9 particles with the Yukawa repulsion exp(−2r)/r in a periodic 3D cell

9 identical classical particles lie in a periodic cell of volume 9, which is a 2 : 2 : 1 box. They and their images interact by v(r) = exp(−2r)/r. Enclose e₀, the least value of the energy per particle e.

Bounds, including those on the frustration, are rounded outwards (lower ones down, upper ones up). Gaps come from the printed bounds.

The edges are 2.621, 2.621, 1.31, and the wave exp(2πik·x) with indices (n₁ n₂ n₃) has k² = q/6.868, where q = n₁² + n₂² + 4n₃². Take Ewald's split v = s + w with s = ∫ exp(−τr²) exp(−1/τ) dτ/√(πτ) over τ > π, and let a hat denote the Fourier transform. Then e = b + ½ Σ s(r) + ½ Σ m ŵ(k). The first sum is over a particle's partners and images, averaged over particles, and the second over k ≠ 0, with m = |Σ exp(2πik·x)|²/81. The constant is b = [ŵ(0) − w(0)]/2 = 0.84012. Both sums are nonnegative, and a particle's own images give 0.000592, so e₀ ≥ 0.8407.

A Bravais lattice fits if its reciprocal basis has integer indices with determinant ±9. The best found are:
basis | q | first three r (partners) | ½ Σ s | ½ Σ m ŵ | e, at most
(1 −1 −1) (0 3 0) (2 −1 1) | 6, 9, 9 | 0.977 (2), 1.06 (2), 1.09 (2) | 0.02567 | 0.02570 | 0.8915
(1 1 1) (0 3 0) (3 0 0) | 6, 9, 9 | 0.977 (4), 1.235 (6), 1.31 (4) | 0.02769 | 0.02657 | 0.8944
(1 −1 −1) (0 2 −1) (3 0 0) | 6, 8, 9 | 0.966 (2), 0.977 (2), 1.201 (2) | 0.02858 | 0.02728 | 0.8960
(1 0 1) (2 −1 −1) (0 3 0) | 5, 9, 9 | 0.932 (2), 0.977 (2), 1.09 (2) | 0.03421 | 0.03646 | 0.9108
The best of 304 numerical descents is lower by 0.0017. Its fractional coordinates are about (0 0 0), (0.01 0.31 0.5), (0.08 0.64 0), (0.32 0.24 0), (0.4 0.57 0.5), (0.41 0.88 0), (0.64 0.12 0.5), (0.7 0.44 0), (0.77 0.76 0.5). A particle's nearest partners average 0.44 at 0.97, 0.22 at 1.00, 2.22 at 1.05–1.07, 5.56 at 1.08–1.12, 0.89 at 1.20 and 0.44 at 1.21–1.22, and its verified energy gives e₀ ≤ 0.8898.

Following Delsarte and Yudin, move a function g(x) = Σ g_k cos(2πk·x)/9 from the first sum to the second. Both stay nonnegative if g lies below s summed over images and g_k ≥ −ŵ(k), and the bound rises by [g₀ − g(0)]/2. Linear programs find g, and Taylor bounds on boxes prove the inequality. Gaps are relative to the 0.0497 between b and the upper bound. Unused waves have g_k = 0, so their ½ Σ m ŵ is dropped, which is listed for the best trial on the same scale. The relaxed (dual) optimum can give an unused wave an impossible m ≤ −0.002, and the first with k² < 5.5 is named.
q up to | waves | lower bound | gap | dropped | violated | seconds
2 | 8 | 0.8514 | 77% | 50% | m(0 0 1) = −0.78 | 0.2
5 | 30 | 0.8607 | 59% | 37% | m(1 1 1) = −0.065 | 0.2
8 | 50 | 0.8687 | 42% | 24% | m(3 1 1) = −0.046 | 0.3
16 | 124 | 0.8812 | 17% | under 0.1% | m(3 2 1) = −0.12 | 0.2
25 | 276 | 0.8816 | 16% | under 0.1% | m(4 4 1) = −0.023 | 0.5
33 | 408 | 0.8816 | 16% | under 0.1% | m(4 4 1) = −0.024 | 0.2
So 0.8816 ≤ e₀ ≤ 0.8898.

Some waves of the best certificate, with m averaged over those related by symmetry (uncertified; 0 means zero within the solvers' tolerance):
indices | number | q | k | ŵ | ŵ + g_k | m, relaxed | m, trial
(1 0 0) | 4 | 1 | 0.382 | 0.593 | 0.615 | 0 | 0.00056
(1 1 0) | 4 | 2 | 0.540 | 0.236 | 0.242 | 0 | 0.00057
(0 0 1) | 2 | 4 | 0.763 | 0.0543 | 0.0351 | 0 | 0.012
(2 0 0) | 4 | 4 | 0.763 | 0.0543 | 0.0428 | 0 | 0.0046
(1 0 1) | 8 | 5 | 0.853 | 0.0284 | 0.0101 | 0 | 0.032
(2 1 0) | 8 | 5 | 0.853 | 0.0284 | 0.0183 | 0 | 0.013
(1 1 1) | 8 | 6 | 0.935 | 0.0153 | 0 | 0.0035 | 0.087
(2 0 1) | 8 | 8 | 1.079 | 0.00471 | 0 | 0.43 | 0.030
(2 2 0) | 4 | 8 | 1.079 | 0.00471 | 0 | 0.43 | 0.054
(2 1 1) | 16 | 9 | 1.145 | 0.00267 | 0 | 0.28 | 0.38
(3 0 0) | 4 | 9 | 1.145 | 0.00267 | 0 | 0.0074 | 0.25
(3 1 0) | 8 | 10 | 1.207 | 0.00153 | 0 | 0.28 | 0.36
(2 2 1) | 8 | 12 | 1.322 | 0.000518 | 0.0021 | 0 | 0.058
Over all waves, and from unrounded values, the trial's ½ Σ (ŵ + g_k) m is 62% of the gap, with 16% from (1 0 1), and its pairs' s − g is the rest.

The infinite fcc crystal has e = 0.88017. This cell provably frustrates it, by between 0.0014 and 0.0097 per particle.